Counting the bound states of the well e^(−r) (1 − e^(−r))³

In the continuum in three dimensions, H = −∇² + V(r) (ħ = 1, mass ½), with V(r) = −120e^(−r) (1 − e^(−r))³. For E = 0, −4 and −8, limit the number N(ℓ) of levels below E with angular momentum ℓ, and the total Σ(2ℓ + 1)N(ℓ).

Limits and their constants are rounded outwards to the digits shown (lower ones down, upper ones up), before being turned into whole counts. The tables' limits and the percentages come from the printed numbers.

In t = ln r, N(ℓ) counts the levels of −d²/dt² − q below −λ², where λ = ℓ + ½ and q = r²(E − V). At E = 0, q = 120r²(1 − 3e^(−r) + 3e^(−2r) − e^(−3r))e^(−r), which peaks at r ≈ 2.6. As q ≤ 47.81 ≤ 7.5², only ℓ ≤ 6 can count (Hardy). Each nodal interval needs its own share of ∫q₊^p dt, where q₊ = max(q, 0) (Bargmann for p = 1, otherwise Glaser–Martin–Grosse–Thirring):
∫q₊ dt = 62.5, times 1/2, gives N ≤ 31.25/λ
∫q₊² dt = 807843807/384160 ≈ 2102.9, times 3/16, gives N ≤ 394.3/λ³
∫q₊⁴ dt ≈ 3389900, times 945/8192, gives N ≤ 391100/λ⁷
Solvable wells in t, with y ∝ r^b, give both limits. Pöschl and Teller's c + Ay/(1 + y)² has ⌈(√(A + b²/4) − 2√(λ² − c))/b − ½⌉ levels. A negative count means none. Interval arithmetic proves:
(a) Aimed at ℓ = 4, y = (r/2.6)^(5/2) allows q ≥ −14.25 + 248y/(1 + y)², so N ≥ ⌈5.819 − 4√(λ² + 14.25)/5⌉.
(b) Aimed at ℓ = 0, y = (r/2.4)³ allows q ≥ −2.29 + 188y/(1 + y)², so N ≥ ⌈4.097 − 2√(λ² + 2.29)/3⌉.
(c) Aimed at ℓ = 4, y = (r/2.6)³ allows q ≤ 3.95 + 180y/(1 + y)², so N ≤ ⌈4.000 − 2√(λ² − 3.95)/3⌉ for λ² > 3.95.
(d) Aimed at ℓ = 0, y = (r/2.5)³ allows q ≤ 216y/(1 + y)², so N ≤ ⌈4.425 − 2λ/3⌉.
The table has the three integral limits that depend on λ, which are to be rounded down, and the lettered ones, which are to be rounded up. Then come the range that all the limits prove, and the true N from a validated node count.
ℓ | p=1 | p=2 | p=4 | (a) | (b) | (c) | (d) | proved | N
0 | 62.5 | 3160 | 50100000 | 2.77 | 3.03 | none | 4.10 | 4–5 | 4
1 | 20.9 | 117 | 22900 | 2.56 | 2.67 | none | 3.43 | 3–4 | 4
2 | 12.5 | 25.3 | 641 | 2.19 | 2.14 | 2.99 | 2.76 | 3 | 3
3 | 8.93 | 9.20 | 60.8 | 1.70 | 1.55 | 2.08 | 2.10 | 2–3 | 2
4 | 6.95 | 4.33 | 10.5 | 1.12 | 0.93 | 1.31 | 1.43 | 2 | 2
5 | 5.69 | 2.37 | 2.57 | 0.48 | 0.29 | 0.59 | 0.76 | 1 | 1
6 | 4.81 | 1.44 | 0.80 | −0.20 | −0.36 | −0.12 | 0.10 | 0 | 0
The total, 74, is bracketed by 4 + 9 + 15 + 14 + 18 + 11 = 71 and 5 + 12 + 15 + 21 + 18 + 11 = 82. For ℓ ≤ 6, Bargmann alone allows 399, and all the integrals 296. Numerically, as λ rises from ½, N drops at λ ≈ 1.5359, 3.2694, 4.8132 and 6.2495. These have Σλ ≈ 15.8680 and Σλ³ ≈ 394.159, which are 51% and 99.96% of their Lieb–Thirring limits, 31.25 and 394.3.

At E = −4, q = 4r²(−1 + 30e^(−r) − 90e^(−2r) + 90e^(−3r) − 30e^(−4r)), which peaks at r ≈ 2.1 and vanishes at 0.473 and 3.29. As q ≤ 26.16 ≤ 5.5², only ℓ ≤ 4 can count. The integrals are about 22.826, 436.90 and 215300, so N ≤ 11.42/λ, 81.92/λ³ and 24840/λ⁷.
Morse's c + A(2y − y²) has ⌈(√A − √(λ² − c))/|b| − ½⌉ levels.
(a) Aimed at ℓ = 3, y = (r/2.1)^(5/4) allows q ≥ −31.05 + 57(2y − y²), so N ≥ ⌈5.539 − 4√(λ² + 31.05)/5⌉.
(b) Aimed at ℓ = 0, y = (r/2.2)² allows q ≥ −3.97 + 29(2y − y²), so N ≥ ⌈2.192 − √(λ² + 3.97)/2⌉.
(c) Aimed at ℓ = 3, y = (r/2)⁴ allows q ≤ 2.16 + 100y/(1 + y)², so N ≤ ⌈2.050 − √(λ² − 2.16)/2⌉ for λ² > 2.16.
(d) Aimed at ℓ = 0, y = (r/1.9)⁴ allows q ≤ 124y/(1 + y)², so N ≤ ⌈2.329 − λ/2⌉.
ℓ | p=1 | p=2 | p=4 | (a) | (b) | (c) | (d) | proved | N
0 | 22.9 | 656 | 3180000 | 1.06 | 1.16 | none | 2.08 | 2–3 | 2
1 | 7.62 | 24.3 | 1460 | 0.92 | 0.94 | 1.90 | 1.58 | 1–2 | 2
2 | 4.57 | 5.25 | 40.7 | 0.65 | 0.59 | 1.04 | 1.08 | 1–2 | 1
3 | 3.27 | 1.92 | 3.87 | 0.27 | 0.17 | 0.47 | 0.58 | 1 | 1
4 | 2.54 | 0.90 | 0.67 | −0.20 | −0.27 | −0.07 | 0.08 | 0 | 0
The total, 20, is bracketed by 2 + 3 + 5 + 7 = 17 and 3 + 6 + 10 + 7 = 26.

At E = −8, q = 8r²(−1 + 15e^(−r) − 45e^(−2r) + 45e^(−3r) − 15e^(−4r)), which peaks at r ≈ 1.7 and vanishes at 0.727 and 2.43. As q ≤ 11.52 ≤ 3.5², only ℓ ≤ 2 can count. The integrals are about 7.4644, 64.337 and 6201.5, so N ≤ 3.733/λ, 12.07/λ³ and 715.4/λ⁷.
(a) Aimed at ℓ = 0, y = (r/1.8)^(5/2) allows q ≥ −2.81 + 14(2y − y²), so N ≥ ⌈0.996 − 2√(λ² + 2.81)/5⌉.
(b) Aimed at ℓ = 2, y = (r/1.7)⁶ allows q ≤ 2.59 + 37.6y/(1 + y)², so N ≤ ⌈0.638 − √(λ² − 2.59)/3⌉ for λ² > 2.59.
(c) Aimed at ℓ = 0, y = (r/1.6)⁶ allows q ≤ 64y/(1 + y)², so N ≤ ⌈0.925 − λ/3⌉.
ℓ | p=1 | p=2 | p=4 | (a) | (b) | (c) | proved | N
0 | 7.47 | 96.6 | 91600 | 0.29 | none | 0.76 | 1 | 1
1 | 2.49 | 3.58 | 41.9 | 0.09 | none | 0.43 | 1 | 1
2 | 1.50 | 0.78 | 1.18 | −0.21 | 0.01 | 0.10 | 0 | 0
The total is exactly 1 + 3 = 4.